Relaxation rate of a kinetically constrained spin chain

In equilibrium the sites of an infinite chain independently hold 0 or 1, with probabilities 1/3 and 2/3. Site i is redrawn at rate 1 in the surroundings 0·00, 0·01, 0·11, 1·00, 1·10, 1·11 (the dot is site i), and is frozen otherwise. Bound the generator's gap Δ.

All bounds are rounded outwards (lower ones down, upper ones up). The percentage width comes from the printed bounds, as does the percentage after “at least”, which is rounded down.

Minus the generator is H = Σhᵢ, where hᵢ = g(1 − average over site i), and the rate g depends on the context, which is written with a dot for that site. A site with 11 on its right is always mobile, so that string can spread to free any site, and only constants are invariant.

On 2 free sites (in parentheses) between fixed ones, the nonzero blocks of H are
0(00,01,10,11)00 (and 1 more with this spectrum): [[4,−2,−2,0], [−1,1,0,0], [−1,0,3,−2], [0,0,−1,1]]/3, characteristic polynomial x(x − 1)(3x² − 6x + 1), eigenvalues 0, (3 − √6)/3, 1, (3 + √6)/3
0(00,01,10)01: [[4,−2,−2], [−1,1,0], [−1,0,1]]/3, eigenvalues 0, 1/3, 5/3
0(00,01,10,11)10 (and 1 more with this spectrum): [[2,0,−2,0], [0,2,0,−2], [−1,0,3,−2], [0,−1,−1,2]]/3, characteristic polynomial x(x − 1)(3x² − 6x + 2), eigenvalues 0, (3 − √3)/3, 1, (3 + √3)/3
0(00,01,10,11)11 (and 1 more with this spectrum): [[4,−2,−2,0], [−1,3,0,−2], [−1,0,3,−2], [0,−1,−1,2]]/3, eigenvalues 0, 1 (×2), 2
1(01,10,11)10: [[2,0,−2], [0,2,−2], [−1,−1,2]]/3, eigenvalues 0, 2/3, 4/3

On 3 free sites, the slowest blocks of H are
0(000,001,010,011,100,101,110,111)10: [[4,0,−2,0,−2,0,0,0], [0,4,0,−2,0,−2,0,0], [−1,0,3,−2,0,0,0,0], [0,−1,−1,4,0,0,0,−2], [−1,0,0,0,1,0,0,0], [0,−1,0,0,0,3,0,−2], [0,0,0,0,0,0,2,−2], [0,0,0,−1,0,−1,−1,3]]/3, characteristic polynomial x(3x − 4)(243x⁶ − 1620x⁵ + 4104x⁴ − 4950x³ + 2907x² − 746x + 54), eigenvalues 0, 0.114, 0.540, 0.703, 1.28, …
1(000,001,010,011,100,101,110,111)01: [[6,−2,−2,0,−2,0,0,0], [−1,1,0,0,0,0,0,0], [−1,0,3,0,0,0,−2,0], [0,0,0,2,0,0,0,−2], [−1,0,0,0,5,−2,−2,0], [0,0,0,0,−1,3,0,−2], [0,0,−1,0,−1,0,2,0], [0,0,0,−1,0,−1,0,2]]/3, characteristic polynomial x(729x⁷ − 5832x⁶ + 18306x⁵ − 28836x⁴ + 24039x³ − 10164x² + 1874x − 108), eigenvalues 0, 0.102, 0.275, 0.738, 1.16, …

A short certificate, checked exactly, is M = 0.35{h₁,h₂} + 0.38{h₂,h₃} + 0.27{h₃,h₄} + 0.55{h₁,h₃} + 0.45{h₂,h₄} + {h₁,h₄} + ΣᵢΣ_P aᵢ(P) Pᵢ ≥ 0, where h = ΣP, with one projector P for each context:
context | a₁, a₂, a₃, a₄ | 1 − Σa
0·00 | 0.1, 0.3, 0.32, 0.17 | 0.11
0·01 | −0.05, 0.3, 0.4, 0.24 | 0.11
0·11 | 0.37, 0.45, 0.07, 0 | 0.11
1·00 | 0.35, 0.35, 0.2, −0.01 | 0.11
1·10 | 0, 0.2, 0.5, 0.19 | 0.11
1·11 | 0.25, 0.13, 0.4, 0.11 | 0.11
The anticommutators have total weight 1 at each distance up to 3, as in H², and farther terms commute and have products ≥ 0. So the translates of M add up to at most H² − 0.11H, and Δ ≥ 0.11.

Upper bounds. A test function Σₓe^(ikx)uₓ gives Δ ≤ f/S, its Dirichlet form over its variance, per site. Below, [w] is 1 where the string w occurs and 0 elsewhere. For u = [10] at k = π, f sums probability × rate × |change|² over one direction of each move that contributes: 0(1→0)0 2/27 × 1/3 × 1; 1(1→0)00 4/81 × 1/3 × 4; 1(1→0)1 8/27 × 1/3 × 1. S is the Fourier sum of the covariances at all distances, and both come from unrounded values. The best few distinct bounds from each length of string, with k the best multiple of π/2 or π/3 for each u:
u | mean | covariance at distance 0, 1, … | k | S | f | Δ ≤
[0] | 1/3 | 2/9 | 0 | 2/9 | 14/81 | 7/9
[01] | 2/9 | 14/81, −4/81 | π | 22/81 | 62/243 | 31/33
[10] | 2/9 | 14/81, −4/81 | π | 22/81 | 46/243 | 23/33
[001] | 2/27 | 50/729, −4/729, −4/729 | 0 | 34/729 | 26/729 | 13/17
[110] | 4/27 | 92/729, −16/729, −16/729 | π | 92/729 | 76/729 | 19/23
[0010] | 2/81 | 158/6561, −4/6561, −4/6561, 8/6561 | 0 | 158/6561 | 50/2187 | 75/79
[10010] | 4/243 | 956/59049, −16/59049, −16/59049, 56/59049, … | 2π/3 | 124/6561 | 1216/59049 | 304/279
[001001] | 4/729 | 0.00546, −16/531441, −16/531441, 0.000376, … | 2π/3 | 3364/531441 | 3832/531441 | 958/841
Optimizing u on 2, 3, 7, 9 sites (2, 4, 64, 256 parameters, 0.4 s) gives Δ ≤ 0.6965, 0.572, 0.4407, 0.4402 at k = π, 0, 0, 0.

Lower bounds. Let εₘ be the least nonzero level of m consecutive terms with the worst fixed boundary. Terms more than 2 apart commute, so their products are ≥ 0, and ‖h‖ ≤ 1. Squaring the block and adding its translates, as Knabe did, then gives Δ ≥ (mεₘ − 2²)/(m − 2), which no length below makes positive. More flexibly, a semidefinite program makes Σᵢⱼhᵢhⱼ/(m − |i − j|) − γΣhᵢ/m + Y⊗1 − 1⊗Y ≥ 0 on the block, where Y acts on the excited states of m − 1 terms, within each class of strings that they connect. Over all translates Y cancels and only distant products are missing, so H² ≥ γH and Δ ≥ γ.
m | largest matrix | εₘ ≥ | that boundary | unknowns in Y | γ | seconds
3 | 8 | 0.1020 | 1…01 | 42 | fails (≈ −0.17) | 0.01
4 | 16 | 0.1306 | 0…01 | 224 | 0.358 | 0.04
5 | 32 | 0.1316 | 0…10 | 960 | 0.428 | 0.3
6 | 64 | 0.1316 | 1…10 | 3968 | 0.4375 | 12
7 | 128 | 0.1316 | 0…10 | – | not run | 0.04
8 | 256 | 0.1316 | 1…10 | – | not run | 0.2

What mattered at m = 5. Each version of that inequality is limited by a worst block state (uncertified), whose products at distance 0, 1, … add up to about the best γ, in units of its energy. With Y = 0 it has <1, 5, 20, 40, 35% of its energy on successive terms, whereas Y forces equal shares.
version | % of its energy in the leading contexts | products by distance | γ
Y = 0 | 0·01: 45, 1·10: 26, 1·00: 21, 0·00: 3, the rest: 5 | 1.000, −0.973, −0.162, 0.037, 0.0004 | none
no products beyond distance 2 | 0·00: 53, 1·00: 15, 0·01: 13, 0·11: 7, the rest: 12 | 1.000, −0.511, −0.365 | 0.124
full | 0·11: 27, 0·01: 18, 1·11: 16, 1·10: 15, the rest: 24 | 1.000, −0.349, −0.396, 0.151, 0.023 | 0.428

So 0.4375 ≤ Δ ≤ 0.4402, a width of 0.61% of the upper bound. The level ε₈ ≤ 0.1317, with ≈0, ≈0, ≈0, <1, 1, 36, 50, 13% of its energy on successive terms, lies at least 69% below Δ: the ends put it inside the bulk gap.